A sum of squares for a compass model in a field on an infinite zigzag ladder

Each site has a spin ½ with Pauli matrices X, Y, Z, and a string is a product of these. H is the sum of h over all shifts of the site numbers by multiples of 2. Enclose the ground-state energy per cell, e₀, for
  (a) h = −2X₁X₂ − 2Z₁Z₃ − 2Y₂Y₃ − 2Z₂Z₄ − Y₁ − Y₂
  (b) h = −2Y₁Y₂ + 2X₁X₃ − 2Z₂Z₃ − 2X₂X₄ − X₁ − X₂

Bounds are rounded outwards (lower ones down, upper ones up). Unless stated otherwise, percentages come from the rounded numbers as printed.

(a) Giving each term its own lowest eigenvalue, e₀ ≥ −10. The aim is to write the energy as a constant plus squares A†A, whose means cannot be negative. H is unchanged by shifts. Average the ground state over them, and write ≃ between operators that then have equal means. In A†A, two strings with real coefficients leave a cross term only if they commute, and a relative factor i reverses that. Take
  A₁ = 6 − 2Z₂Z₄ − 2X₃X₄ − 2Y₄Y₅ − 3Z₄Z₆ − 3Y₄
    A₁² = 66 − 24Z₂Z₄ − 24X₃X₄ − 24Y₄Y₅ − 36Z₄Z₆ − 36Y₄ + 12Z₂Z₆ + 12Y₅ ≃ 66 − 60Z₂Z₄ − 24X₁X₂ − 24Y₂Y₃ − 36Y₂ + 12Z₂Z₆ + 12Y₁
  A₂ = 6 − 3Z₁Z₃ − 2Y₂Y₃ − 2X₃X₄ − 2Z₃Z₅ − 3Y₃
    A₂² = 66 − 36Z₁Z₃ − 24Y₂Y₃ − 24X₃X₄ − 24Z₃Z₅ − 36Y₃ + 12Z₁Z₅ + 12Y₂ ≃ 66 − 60Z₁Z₃ − 24Y₂Y₃ − 24X₁X₂ − 36Y₁ + 12Z₁Z₅ + 12Y₂
  A₃ = 6Z₂ − 3Z₄ − 2Z₆ + 3iX₂ − 2iX₁Y₂ + 2iX₂Y₃
    A₃†A₃ = 66 − 36Z₂Z₄ − 24Z₂Z₆ − 36Y₂ − 24X₁X₂ − 24Y₂Y₃ + 12Z₄Z₆ + 12Y₃ ≃ 66 − 24Z₂Z₄ − 24Z₂Z₆ − 36Y₂ − 24X₁X₂ − 24Y₂Y₃ + 12Y₁
  A₄ = 2Z₁ + 3Z₃ − 6Z₅ − 3iX₅ − 2iY₄X₅ + 2iY₅X₆
    A₄†A₄ = 66 + 12Z₁Z₃ − 24Z₁Z₅ − 36Z₃Z₅ − 36Y₅ − 24Y₄Y₅ − 24X₅X₆ + 12Y₄ ≃ 66 − 24Z₁Z₃ − 24Z₁Z₅ − 36Y₁ − 24Y₂Y₃ − 24X₁X₂ + 12Y₂
Let W = 2A₁² + 2A₂² + A₃†A₃ + A₄†A₄, and compare it with the energy term by term:
operator | coefficient in W | in 72h
X₁X₂ | 2·(−24) + 2·(−24) − 24 − 24 = −144 | −144
Z₁Z₃ | 2·(−60) − 24 = −144 | −144
Y₂Y₃ | 2·(−24) + 2·(−24) − 24 − 24 = −144 | −144
Z₂Z₄ | 2·(−60) − 24 = −144 | −144
Y₁ | 2·12 + 2·(−36) + 12 − 36 = −72 | −72
Y₂ | 2·(−36) + 2·12 − 36 + 12 = −72 | −72
Z₂Z₆ | 2·12 − 24 = 0 | 0
Z₁Z₅ | 2·12 − 24 = 0 | 0
1 | 2·66 + 2·66 + 66 + 66 = 396 | 0
So 72h ≃ W − 396. As ⟨W⟩ ≥ 0, e₀ ≥ −11/2 = −5.5.

For an upper bound, take the state (unnormalized, with Z = 1 on ↑), repeated every two sites:
  3|↑↑⟩ + i|↑↓⟩ + i|↓↑⟩ on sites 1 and 2, with ⟨Y₁⟩ = ⟨Y₂⟩ = 6/11, ⟨Z₁⟩ = ⟨Z₂⟩ = 9/11, ⟨X₁X₂⟩ = 2/11
A term's mean is the product of its parts' means in the blocks. This gives ⟨h⟩ = −2·(2/11) − 2·(9/11)·(9/11) − 2·(6/11)·(6/11) − 2·(9/11)·(9/11) − 6/11 − 6/11 = −52/11 ≤ −4.7272.

Hence −5.5 ≤ e₀ ≤ −4.7272, a gap of 16% of the trial energy's depth below the spectrum's mean (at 0). A ring of 12 sites gives −5.118 (uncertified). Of the unrounded lower bound's slack in that ring, in shares rounded to add up, the squares in turn hold 24%, 24%, 26%, 26%.

(b) Term by term, e₀ ≥ −10. Average as before. Take
  A₁ = 8 + 7X₁X₃ − 2Z₂Z₃ − 2Y₃Y₄ − 2X₃
    A₁² = 125 + 112X₁X₃ − 32Z₂Z₃ − 32Y₃Y₄ − 32X₃ − 28X₁ ≃ 125 + 112X₁X₃ − 32Z₂Z₃ − 32Y₁Y₂ − 60X₁
  A₂ = 11 − 5X₂X₄ − 4Y₃Y₄ − 4Z₄Z₅ − 5X₄
    A₂² = 203 − 110X₂X₄ − 88Y₃Y₄ − 88Z₄Z₅ − 110X₄ + 50X₂ ≃ 203 − 110X₂X₄ − 88Y₁Y₂ − 88Z₂Z₃ − 60X₂
Let W = A₁² + A₂²:
operator | in W | in 60h
Y₁Y₂ | −32 − 88 = −120 | −120
X₁X₃ | 112 | 120
Z₂Z₃ | −32 − 88 = −120 | −120
X₂X₄ | −110 | −120
X₁ | −60 | −60
X₂ | −60 | −60
1 | 125 + 203 = 328 | 0
So 60h ≃ W − 328 + 8X₁X₃ − 10X₂X₄. As ⟨W⟩ ≥ 0 and no string's mean exceeds 1 in size, e₀ ≥ (−328 − 8 − 10)/60 = −173/30 ≥ −5.7667.

For an upper bound, take these blocks side by side, repeated every four sites:
  |↑⟩ + |↓⟩ on site 3, with ⟨X₃⟩ = 1, ⟨Y₃⟩ = ⟨Z₃⟩ = 0
  5|↑↑↑⟩ + 4|↑↑↓⟩ − 3|↑↓↑⟩ − 4|↑↓↓⟩ + 4|↓↑↑⟩ + 3|↓↑↓⟩ − 4|↓↓↑⟩ − 5|↓↓↓⟩ on sites 4, 5 and 6, with ⟨X₄⟩ = ⟨X₆⟩ = 32/33, ⟨Y₄⟩ = ⟨Z₆⟩ = 0, ⟨X₅⟩ = −31/33, ⟨X₄X₆⟩ = 31/33, ⟨Z₄Z₅⟩ = ⟨Y₅Y₆⟩ = 8/33
The terms of h and of its shift by 2 give e₀ ≤ [−2·(8/33) + 2·(−31/33) − 2·(32/33)·(32/33) + 31/33 − 32/33 + 2·(−31/33) − 2·(8/33) − 2·(31/33) − 1 − 32/33]/2 = −5710/1089 ≤ −5.2433.

Hence −5.7667 ≤ e₀ ≤ −5.2433, a gap of 10% of the trial energy's depth below the spectrum's mean (at 0). A ring of 12 sites gives −5.445. The squares hold 48%, 43%, and the leftover terms 9%.